A quantum Hall bilayer at total filling 1 of the n = 3 Landau level, with Yukawa repulsion

Spin-polarized electrons, half in each of two infinite planes, are confined to the n = 3 Landau level, at total filling ν = 1, with no tunnelling. Lengths are in magnetic lengths ℓ, and energies in e²/ℓ. The pair potential is v(r) = exp(−0.5r)/r, with transform v̂(k) = 2π/√(k² + 0.25). The level's form factor is F = 1 − (3/2)x + (3/8)x² − (1/48)x³, with x = k². Between the layers it is v_o = v(√(r² + d²)), for separations d = 0.3, 0.8 and 2. We bound ε, the least interaction energy per particle less the uniform mean field, in this projected model.

Bounds are rounded outwards: lower ones and their terms down, and upper ones (the trial states' energies) up. Gaps and percentages come from the printed numbers.

A particle has on average aₘ ≥ 0 partners of relative angular momentum m in its own layer, and bₘ ≥ 0 in the other. The guiding centres Rⱼ have three nonnegative structure factors s = ⟨|Σⱼσⱼ exp(ik·Rⱼ)|²⟩/N, averaged over angles. In s₊, σ = 1 and the mean density's peak is removed; in s₋, σ = ±1 by layer; and in sₓ, σ flips the layer. With [f] = ∫s f exp(−x/2) dx, x = k² and Laguerre's Lₘ(x),

aₘ = 1 − 2(−1)ᵐ + ([Lₘ]₊ + [Lₘ]₋)/2, bₘ = 1 + ([Lₘ]₊ − [Lₘ]₋)/2, [Lₘ]ₓ = (−1)ᵐ(2 − bₘ).

The last relation holds because swapping a pair's labels is, by the statistics, swapping its positions. Likewise aₘ = 0 for even m. With U_± = F²(v̂ ± v̂_o)/(8π), ε = ε₀ + ([U₊]₊ + [U₋]₋)/2, where ε₀ = −½∫(U₊ + U₋) exp(−x/2) dx = −0.22912, rounded down. Since s ≥ 0, any W ≤ U has [W] ≤ [U], and any Y ≥ 0 has [Y] ≥ 0. A certificate is a W whose moment the constraints bound from below. Interval arithmetic proves each inequality for all x > 0.

d = 0.3.
W₊ = 0.01415L₀ + 0.00865L₂ + 0.008L₄ + 0.0007L₅ + 0.0137L₆ + 0.00095L₇ = 0.04615 − 0.14165x + 0.2891x²/2 − 0.34625x³/6 + 0.25025x⁴/24 − 0.10285x⁵/120 + 0.02035x⁶/720 − 0.00095x⁷/5040 ≤ U₊
W₋ = 0.01415L₀ + 0.00855L₂ + 0.0079L₄ + 0.0007L₅ + 0.0135L₆ + 0.00095L₇ = 0.04575 − 0.13985x + 0.2854x²/2 − 0.34185x³/6 + 0.24715x⁴/24 − 0.10165x⁵/120 + 0.02015x⁶/720 − 0.00095x⁷/5040 ≤ U₋
Y = 0.0001L₀ ≥ 0

x | 0.5 | 0.9 | 2.3 | 5 | 7.9 | 10 | 13.5
U₊ | 0.0595 | 0.0015 | 0.1313 | 0.0120 | 0.6497 | 0.7678 | 0.4195
W₊ | 0.0049 | 0.00003 | 0.0236 | 0.0035 | 0.2453 | 0.3178 | 0.2012
U₋ | 0.0077 | 0.0002 | 0.0309 | 0.0040 | 0.2624 | 0.3428 | 0.2119
W₋ | 0.0050 | 0.0002 | 0.0235 | 0.0037 | 0.2423 | 0.3143 | 0.2045
Y | 0.0001 | 0.0001 | 0.0001 | 0.0001 | 0.0001 | 0.0001 | 0.0001

So [W₊]₊ + [W₋]₋ − [Y]ₓ = 0.1704 − 0.0923ν + 0.0001b₀ + 0.0001b₂ + 0.0001b₄ + 0.0014a₅ + 0.0002b₆ + 0.0019a₇, and ε ≥ −0.22912 + 0.03905 = −0.19007.

d = 0.8.
W₊ = 0.0195L₀ + 0.0121L₂ + 0.0105L₄ + 0.00135L₅ + 0.01825L₆ + 0.0019L₇ = 0.0636 − 0.19575x + 0.40225x²/2 − 0.487x³/6 + 0.3575x⁴/24 − 0.15075x⁵/120 + 0.03155x⁶/720 − 0.0019x⁷/5040 ≤ U₊
W₋ = 0.0195L₀ + 0.012L₂ + 0.0105L₄ + 0.00135L₅ + 0.01815L₆ + 0.0019L₇ = 0.0634 − 0.19495x + 0.40065x²/2 − 0.485x³/6 + 0.356x⁴/24 − 0.15015x⁵/120 + 0.03145x⁶/720 − 0.0019x⁷/5040 ≤ U₋

x | 0.5 | 0.8 | 2.1 | 4.8 | 8.2 | 13.3
U₊ | 0.0504 | 0.0003 | 0.1002 | 0.0024 | 0.5566 | 0.1898
W₊ | 0.0068 | −0.0001 | 0.0299 | 0.0017 | 0.3841 | 0.1596
U₋ | 0.0168 | 0.0001 | 0.0547 | 0.0017 | 0.4575 | 0.1709
W₋ | 0.0068 | −0.0001 | 0.0299 | 0.0016 | 0.3811 | 0.1692

So [W₊]₊ + [W₋]₋ = 0.228 − 0.1272ν + 0.0001b₂ + 0.0027a₅ + 0.0001b₆ + 0.0038a₇, and ε ≥ −0.22912 + 0.05040 = −0.17872.

d = 2.
W₊ = 0.02015L₀ + 0.0125L₂ + 0.01075L₄ + 0.00145L₅ + 0.01875L₆ + 0.00215L₇ = 0.06575 − 0.2028x + 0.4179x²/2 − 0.50775x³/6 + 0.3745x⁴/24 − 0.1591x⁵/120 + 0.0338x⁶/720 − 0.00215x⁷/5040 ≤ U₊
W₋ = 0.02025L₀ + 0.0125L₂ + 0.01075L₄ + 0.00145L₅ + 0.01875L₆ + 0.00215L₇ = 0.06585 − 0.2028x + 0.4179x²/2 − 0.50775x³/6 + 0.3745x⁴/24 − 0.1591x⁵/120 + 0.0338x⁶/720 − 0.00215x⁷/5040 ≤ U₋
Y = 0.0001L₀ ≥ 0

x | 0.5 | 0.8 | 1.6 | 4.8 | 6.2 | 13.2
U₊ | 0.03954 | 0.00024 | 0.05407 | 0.00208 | 0.1310 | 0.1292
W₊ | 0.00694 | −0.00012 | 0.01870 | 0.00185 | 0.09900 | 0.1167
U₋ | 0.02765 | 0.00018 | 0.04738 | 0.00203 | 0.1293 | 0.1290
W₋ | 0.00704 | −0.00002 | 0.01880 | 0.00195 | 0.09910 | 0.1168
Y | 0.00010 | 0.00010 | 0.00010 | 0.00010 | 0.00010 | 0.00010

So [W₊]₊ + [W₋]₋ − [Y]ₓ = 0.2342 − 0.1315ν + 0.0029a₅ + 0.0043a₇, and ε ≥ −0.22912 + 0.05135 = −0.17777.

Upper bounds come from Hartree–Fock states. In a coherent one every electron is in the layers' even superposition, and in a staggered one each layer has its own shifted copy of the pattern.

State | d = 0.3 | d = 0.8 | d = 2
coherent uniform occupation | −0.1808 | −0.1508 | −0.1285
staggered stripes | −0.1602 (period 12.7) | −0.1555 (period 7.6) | −0.1549 (period 7.3)
staggered triangular Wigner crystal | −0.1431 | −0.1422 | −0.1417
staggered square Wigner crystal | −0.1439 | −0.1406 | −0.1387
staggered square crystal of 2-particle bubbles | −0.1470 | −0.1417 | −0.1375

Optimized lower bounds follow, first from the pair constraints up to a given m, and last with one group of them left out.

Constraints | d = 0.3 | d = 0.8 | d = 2 | Time
s ≥ 0 alone | −0.2292 | −0.2292 | −0.2292 | –
m ≤ 1 | −0.2292 | −0.2292 | −0.2292 | 0.07 s
m ≤ 3 | −0.2292 | −0.2292 | −0.2292 | 0.09 s
m ≤ 5 | −0.2292 | −0.2292 | −0.2292 | 0.1 s
m ≤ 7 | −0.1897 | −0.1787 | −0.1776 | 0.2 s
m ≤ 11 | −0.1889 | −0.1779 | −0.1771 | 0.3 s
m ≤ 15 | −0.1888 | −0.1778 | −0.1771 | 0.6 s
m ≤ 19 | −0.1888 | −0.1778 | −0.1770 | 0.7 s
m ≤ 19 without the statistics' zeros | −0.1890 | −0.1783 | −0.1774 | –
m ≤ 18 without aₘ ≥ 0 | −0.1888 | −0.1778 | −0.1772 | –
m ≤ 19 without bₘ ≥ 0 | −0.1891 | −0.1780 | −0.1770 | –
m ≤ 19 without sₓ ≥ 0 | −0.1891 | −0.1778 | −0.1770 | –

With gaps relative to the best trial energy:
At d = 0.3, −0.1888 ≤ ε ≤ −0.1808 (4.4%).
At d = 0.8, −0.1778 ≤ ε ≤ −0.1555 (14%), so the coherent uniform state (Halperin's 111) isn't the ground state.
At d = 2, −0.1770 ≤ ε ≤ −0.1549 (14%), so the coherent uniform state (Halperin's 111) isn't the ground state.

The first amplitudes at the relaxations' optima are uncertified, and 0 means under 0.0005.

m | 0 | 1 | 2 | 3 | 4 | 5 | 6 | 7
pseudopotential Vₘ in a layer | 0.198 | 0.0941 | 0.113 | 0.0795 | 0.0980 | 0.0742 | 0.0990 | 0.0527
d = 0.3, Vₘ across | 0.157 | 0.0901 | 0.0911 | 0.0747 | 0.0768 | 0.0675 | 0.0676 | 0.0481
d = 0.3, aₘ | 0 | 2.05 | 0 | 2.28 | 0 | 0.23 | 0 | 0.49
d = 0.3, bₘ | 0 | 1.95 | 0 | 1.72 | 0 | 3.77 | 0 | 3.51
d = 0.8, Vₘ across | 0.110 | 0.0750 | 0.0677 | 0.0598 | 0.0557 | 0.0504 | 0.0448 | 0.0365
d = 0.8, aₘ | 0 | 1.60 | 0 | 3.00 | 0 | 0.05 | 0 | 0
d = 0.8, bₘ | 0.59 | 1.46 | 0.58 | 1.40 | 0.09 | 2.69 | 0 | 2.69
d = 2, Vₘ across | 0.0496 | 0.0403 | 0.0351 | 0.0312 | 0.0278 | 0.0247 | 0.0217 | 0.0188
d = 2, aₘ | 0 | 1.70 | 0 | 2.80 | 0 | 0.12 | 0 | 0
d = 2, bₘ | 0.44 | 1.07 | 0.87 | 1.80 | 0.39 | 2.41 | 0 | 2.81